Handy–Bessis bounds for the potential 0.1x³ − 5x on x > 0

A particle is held in x > 0 by a hard wall, where ψ = 0. It has H = p² + V, with V = 0.1x³ − 5x and ħ = 2m = 1. Bound the lowest level, E₀.

Bounds, including derived ones, are rounded outwards (lower ones down, upper ones up). Widths and widening factors come from the printed numbers.

The lowest state has no node, so μₜ = ∫xᵗψ dx are the moments of a positive measure. For a test function h, (H − E)h = R with
  R = −h″ + (0.1x³ − 5x − E)h.
At E = E₀, ∫Rψ dx = −σh(0), where σ = |ψ′| at x = 0. Taking h = xᵗ gives
  0.1μₜ₊₃ − 5μₜ₊₁ − Eμₜ − t(t − 1)μₜ₋₂ + σδₜ₀ = 0
With μ₀ = 1, in terms of E, μ₁, μ₂ and μ₃,
  σ = E + 5μ₁ − 0.1μ₃
  μ₄ = 10Eμ₁ + 50μ₂
  μ₅ = 20 + 10Eμ₂ + 50μ₃
  μ₆ = 60μ₁ + 500Eμ₁ + 2500μ₂ + 10Eμ₃

Their Hankel matrix must be positive, also when weighted by x. For instance,
  μ₂μ₄ − μ₃² = 10Eμ₁μ₂ + 50μ₂² − μ₃² ≥ 0
  μ₃μ₅ − μ₄² = 20μ₃ − 100E²μ₁² − 1000Eμ₁μ₂ − 2500μ₂² + 10Eμ₂μ₃ + 50μ₃² ≥ 0
Where that fails, some h has R > 0 and is not negative at a wall, which the integral above forbids at E₀. At E = −13,
  h = x⁵ − 150x³ + 1000x² − 2120x + 1560
  h″ = 20x³ − 900x + 2000
  R = 0.1x⁸ − 20x⁶ + 113x⁵ + 538x⁴ − 6814x³ + 23600x² − 34460x + 18280
R is positive for x > 0, with minimum 7.5 at x ≈ 4.15. As h > 0 too, the local energy E + R/h exceeds E, and E₀ > −13 (Barta).
At E = −12,
  h = x⁷ − 20x⁶ + 130x⁵ − 180x⁴ − 1230x³ + 5000x² − 7040x + 3830
  h″ = 42x⁵ − 600x⁴ + 2600x³ − 2160x² − 7380x + 10000
  R = 0.1x¹⁰ − 2x⁹ + 8x⁸ + 94x⁷ − 1013x⁶ + 2918x⁵ + 3886x⁴ − 41977x³ + 97360x² − 96250x + 35960
R is positive for x > 0, with minimum 19 at x ≈ 4.96. Here h(0) = 3830, and h changes sign at x ≈ 2.07 and 5.58. Kept only where h < 0, so that hR < 0, the test function is a trial state of energy below E, so E₀ < −12.
The table has the best bounds found as more moments are used, each with an exactly checked h. Diagonalization guides the search for E. The interval's width is relative to the first excitation energy, E₁ − E₀ ≈ 2.19.

moments up to | matrix size | E₀ | width | seconds
x⁴ | 3 | ≥ −13.7 | — | 0.03
x⁶ | 4 | ≥ −13.5 | — | 0.04
x⁸ | 5 | [−12.90, −9.0] | 1.8 | 0.05
x¹⁰ | 6 | [−12.82, −12.16] | 0.30 | 0.06
x¹² | 7 | [−12.60, −12.30] | 0.14 | 0.06
x¹⁴ | 8 | [−12.57, −12.469] | 0.046 | 0.08
x¹⁶ | 9 | [−12.519, −12.483] | 0.016 | 0.09
x²⁰ | 11 | [−12.5077, −12.5040] | 0.0017 | 0.1
x²⁴ | 13 | [−12.50639, −12.50607] | 1.5×10⁻⁴ | 0.2
x²⁸ | 15 | [−12.506263, −12.506242] | 9.6×10⁻⁶ | 0.3
x³² | 17 | [−12.5062534, −12.5062521] | 5.9×10⁻⁷ | 0.5
x⁴⁰ | 21 | [−12.50625263, −12.50625262] | 4.6×10⁻⁹ | 0.9

With moments up to x¹⁴: leaving out the matrix weighted by x widens the interval to [−12.61, −12.459], by a factor of 1.5. Any positive factor may multiply both the measure and the test function, which changes the recursion. With moments up to x¹⁴, and factors scaled to the diagonalized state's size:

factor | E₀ | width
exp(−0.15x) | [−12.58, −12.480] | 0.046
exp(−0.4x) | [−12.556, −12.462] | 0.043
exp(−x) | [−12.549, −12.44] | 0.050
exp(−0.02x²) | [−12.56, −12.486] | 0.034
exp(−0.05x²) | [−12.533, −12.482] | 0.023
exp(−0.1x²) | [−12.514, −12.481] | 0.015

With the factor exp(−0.1x²),
  R = −h″ + 0.4xh′ + (0.1x³ − 0.04x² − 5x + 0.2 − E)h
  0.1μₜ₊₃ − 0.04μₜ₊₂ − 5μₜ₊₁ + [0.2(2t + 1) − E]μₜ − t(t − 1)μₜ₋₂ + σδₜ₀ = 0
At E = −12.6,
  h = x⁷ − 18x⁶ + 120x⁵ − 360x⁴ + 427x³ + 215x² − 1003x + 730
  h′ = 7x⁶ − 108x⁵ + 600x⁴ − 1440x³ + 1281x² + 430x − 1003
  h″ = 42x⁵ − 540x⁴ + 2400x³ − 4320x² + 2562x + 430
  R = 0.1x¹⁰ − 1.84x⁹ + 7.72x⁸ + 64.8x⁷ − 816.5x⁶ + 3538.42x⁵ − 6887.9x⁴ + 2616.12x³ + 12229.8x² − 19451.6x + 8914
R is positive for x > 0, with minimum 1.0 at x ≈ 2.78. Also h > 0, so E₀ > −12.6.
At E = −12,
  h = x⁷ − 100x⁶ + 4000x⁵ − 30000x⁴ + 62000x³ + 10000x² − 160000x + 140000
  h′ = 7x⁶ − 600x⁵ + 20000x⁴ − 120000x³ + 186000x² + 20000x − 160000
  h″ = 42x⁵ − 3000x⁴ + 80000x³ − 360000x² + 372000x + 20000
  R = 0.1x¹⁰ − 10.04x⁹ + 399x⁸ − 2645x⁷ − 14060x⁶ + 205278x⁵ − 737400x⁴ + 721200x³ + 1284400x² − 3088000x + 1688000
R is positive for x > 0, with minimum 930 at x ≈ 3.00. Here h(0) = 140000, and h changes sign at x ≈ 1.93 and 5.55, so E₀ < −12.

moments up to | E₀ with this factor | width | seconds
x⁴ | ≥ −13.7 | — | 0.03
x⁶ | [−13.1, −7.9] | 2.4 | 0.05
x⁸ | [−12.96, −11.9] | 0.48 | 0.06
x¹⁰ | [−12.59, −12.18] | 0.19 | 0.06
x¹² | [−12.59, −12.481] | 0.050 | 0.07
x¹⁴ | [−12.514, −12.481] | 0.015 | 0.09
x¹⁶ | [−12.513, −12.5039] | 0.0042 | 0.1
x²⁰ | [−12.50654, −12.50605] | 2.2×10⁻⁴ | 0.1
x²⁴ | [−12.506266, −12.506239] | 1.2×10⁻⁵ | 0.3
x²⁸ | [−12.5062532, −12.5062519] | 5.9×10⁻⁷ | 0.3
x³² | [−12.50625265, −12.50625259] | 2.7×10⁻⁸ | 0.4

Together, these bounds put E₀ in [−12.50625263, −12.50625262].

Let E* be the lowest level for V = 0.1x³ − 2.5x. With test functions exp(−0.1x²) h,
  R = −h″ + 0.4xh′ + (0.1x³ − 0.04x² − 2.5x + 0.2 − E)h
  0.1μₜ₊₃ − 0.04μₜ₊₂ − 2.5μₜ₊₁ + [0.2(2t + 1) − E]μₜ − t(t − 1)μₜ₋₂ + σδₜ₀ = 0
  σ = −0.2 + E + 2.5μ₁ + 0.04μ₂ − 0.1μ₃
  μ₄ = −6μ₁ + 10Eμ₁ + 25μ₂ + 0.4μ₃
  μ₅ = 20 − 2.4μ₁ + 4Eμ₁ + 10Eμ₂ + 25.16μ₃
At E = −4,
  h = x⁷ − 80x⁵ + 300x⁴ − 100x³ + 500x + 100
  h′ = 7x⁶ − 400x⁴ + 1200x³ − 300x² + 500
  h″ = 42x⁵ − 1600x³ + 3600x² − 600x
  R = 0.1x¹⁰ − 0.04x⁹ − 10.5x⁸ + 40.2x⁷ + 178x⁶ − 1284x⁵ + 2040x⁴ + 1050x³ − 4854x² + 2650x + 420
R is positive for x > 0, with minimum 39 at x ≈ 1.43. Also h > 0, so E* > −4.
At E = −3.8,
  h = x⁷ − 20x⁶ + 150x⁵ − 520x⁴ + 890x³ − 895x² + 304x + 2
  h′ = 7x⁶ − 120x⁵ + 750x⁴ − 2080x³ + 2670x² − 1790x + 304
  h″ = 42x⁵ − 600x⁴ + 3000x³ − 6240x² + 5340x − 1790
  R = 0.1x¹⁰ − 2.04x⁹ + 13.3x⁸ − 1.2x⁷ − 393.2x⁶ + 2032.9x⁵ − 4470.8x⁴ + 3853.54x³ + 1183.92x² − 4007.4x + 1798
R is positive for x > 0, with minimum 1.7 at x ≈ 2.26. Here h(0) = 2, and h changes sign at x ≈ 0.587 and 5.18, so E* < −3.8.
Moments up to x³² put E* in [−3.88680914, −3.88680913], and E* − E₀ in [8.61944348, 8.61944350].